Entropy of a five-state model with exclusions on the square lattice

Each site of the infinite square lattice is in one of the states a, b, c, d, e. Nearest neighbours may not form the pairs ce or de, in either order. All allowed configurations have weight 1. Bound κ = lim Z^(1/N), where Z sums these weights on a rectangle of N sites with free boundaries. The entropy per site is ln κ.

Bounds are rounded outwards (lower ones down, upper ones up). Gaps and percentages come from the printed numbers.

Let λₙ and μₙ be the growth factors of Z per row on an open strip and on a cylinder, with rows of n sites. Building Z column by column instead uses a matrix S that is symmetric, because the weights are mirror symmetric. Rayleigh's principle for S, with half of a strip as trial vector, gives κ^(n−m) ≥ λₙ/λₘ for odd m < n, and tr Sⁿ gives κⁿ ≤ μₙ for even n (Calkin–Wilf).

Each growth factor is the top eigenvalue of a transfer matrix T. Rows equivalent under spatial symmetry, exchanging c with d or exchanging a with b form one class, as do those joined by a slash, which continue alike. Entry (i, j) sums the weights of all rows of class j that can follow one of class i. Rows that are forbidden, or that nothing can follow, are left out.

Strip of 1, on a, c, e: T = [2 2 1; 2 2 0; 2 0 1] has the characteristic factor x³ − 5x² + 2x + 4, so λ₁ ≈ 4.3234.
Strip of 2, on aa/ab, ac, ae, cc/cd, ee: T = [4 8 4 4 1; 4 8 2 4 0; 4 4 4 0 1; 4 8 0 4 0; 4 0 4 0 1] maps (33, 30, 20, 28, 13) to (577, 524, 345, 484, 225), so 345/20 ≤ λ₂ ≤ 577/33. Numerically, λ₂ ≈ 17.415. Closing it changes nothing, so μ₂ = λ₂.
Strip of 3, on aaa/aab/aba, aac/abc, aae/abe, aca/acb, acc/acd, aea/aeb, aee, cac/cad, cae, ccc/ccd/cdc, eae, eee: T = [8 16 8 8 16 4 4 8 8 8 2 1; 8 16 4 8 16 4 2 8 4 8 0 0; 8 8 8 8 8 4 4 0 4 0 2 1; 8 16 8 8 16 0 0 8 8 8 2 0; 8 16 4 8 16 0 0 8 4 8 0 0; 8 16 8 0 0 4 4 8 8 0 2 1; 8 8 8 0 0 4 4 0 4 0 2 1; 8 16 0 8 16 4 0 8 0 8 0 0; 8 8 4 8 8 4 2 0 4 0 0 0; 8 16 0 8 16 0 0 8 0 8 0 0; 8 0 8 8 0 4 4 0 0 0 2 1; 8 0 8 0 0 4 4 0 0 0 2 1] maps (36, 33, 21, 34, 31, 22, 14, 30, 19, 29, 13, 9) to (2555, 2332, 1495, 2402, 2216, 1555, 975, 2144, 1348, 2056, 907, 635), so 975/14 ≤ λ₃ ≤ 2216/31. Numerically, λ₃ ≈ 70.991.
Cylinder of 3, on aaa/aab, aac/abc, aae/abe, acc/acd, aee, ccc/ccd, eee: T = [8 24 12 24 6 8 1; 8 24 8 24 2 8 0; 8 16 12 8 6 0 1; 8 24 4 24 0 8 0; 8 8 12 0 6 0 1; 8 24 0 24 0 8 0; 8 0 12 0 6 0 1] maps (28, 26, 16, 25, 10, 24, 7) to (1899, 1788, 1099, 1704, 691, 1640, 483), so 1899/28 ≤ μ₃ ≤ 691/10. Numerically, μ₃ ≈ 68.397.
Cylinder of 4, on aaaa/aaab/aabb/abab, aaac/aabc/abac, aaae/aabe/abae, aacc/aacd/abcc/abcd, aaee/abee, acac/acad/acbc/acbd, acae/acbe, accc/accd/acdc, aeae/aebe, aeee, cccc/cccd/ccdd/cdcd, eeee: T = [16 64 32 64 16 32 32 64 8 8 16 1; 16 64 24 64 8 32 24 64 4 2 16 0; 16 48 32 32 16 16 24 16 8 8 0 1; 16 64 16 64 4 32 16 64 0 0 16 0; 16 32 32 16 16 0 16 0 8 8 0 1; 16 64 16 64 0 32 16 64 4 0 16 0; 16 48 24 32 8 16 24 16 4 2 0 0; 16 64 8 64 0 32 8 64 0 0 16 0; 16 32 32 0 16 16 16 0 8 8 0 1; 16 16 32 0 16 0 8 0 8 8 0 1; 16 64 0 64 0 32 0 64 0 0 16 0; 16 0 32 0 16 0 0 0 8 8 0 1] maps (43, 41, 25, 39, 15, 39, 23, 37, 15, 10, 36, 7) to (11983, 11352, 6919, 10828, 4239, 10828, 6472, 10384, 4239, 2775, 10000, 1935), so 1935/7 ≤ μ₄ ≤ 4239/15. Numerically, μ₄ ≈ 278.31.

Each eigenvalue lies between a Rayleigh quotient and the largest ratio (Tv)ᵢ/vᵢ of a positive vector (Collatz–Wielandt), and what follows uses those enclosures unrounded, or the exact values. The table takes the best m, and gives the least gap so far in ln κ over the entropy, Δ ≈ 1.41 per site. The time at n = 5 includes finding μ₅.
n | m | κ ≥ | κ ≤ | gap/Δ | time
2 | 1 | 4.0280 | 4.1732 | 2.5% | <0.01 s
3 | 1 | 4.0521 | – | 2.1% | <0.01 s
4 | 3 | 4.0805 | 4.0845 | 0.069% | 0.02 s
5 | 3 | 4.0814 | – | 0.054% | 0.08 s
6 | 5 | 4.08265 | 4.08286 | 0.0036% | 0.6 s
7 | 5 | 4.08270 | – | 0.0028% | 0.6 s
8 | 7 | 4.082790 | 4.082804 | 0.00024% | 19 s

In ln κ, the row n = 4 lies 0.040% of Δ below the best lower bound and 0.029% above the best upper one, whereas the naive λ₄^(1/4) = 4.126 lies 0.75% above the upper. The trial vector may also weight the states a, b, c, d, e along each side of the strip: (15, 15, 14, 14, 9) lifts √(λ₃/λ₁) from 4.05217 to 4.08225, and (4, 2, 3, 3, 2) lifts √(λ₅/λ₃) from 4.081402 to 4.082791.

Altogether 4.082791 ≤ κ ≤ 4.082804, so 1.4067808 ≤ ln κ ≤ 1.4067841. Averaging each interaction independently, like Pauling, gives κ ≈ 5 × (21/25)² = 3.5280, whose logarithm lies 10% of Δ below the lower bound.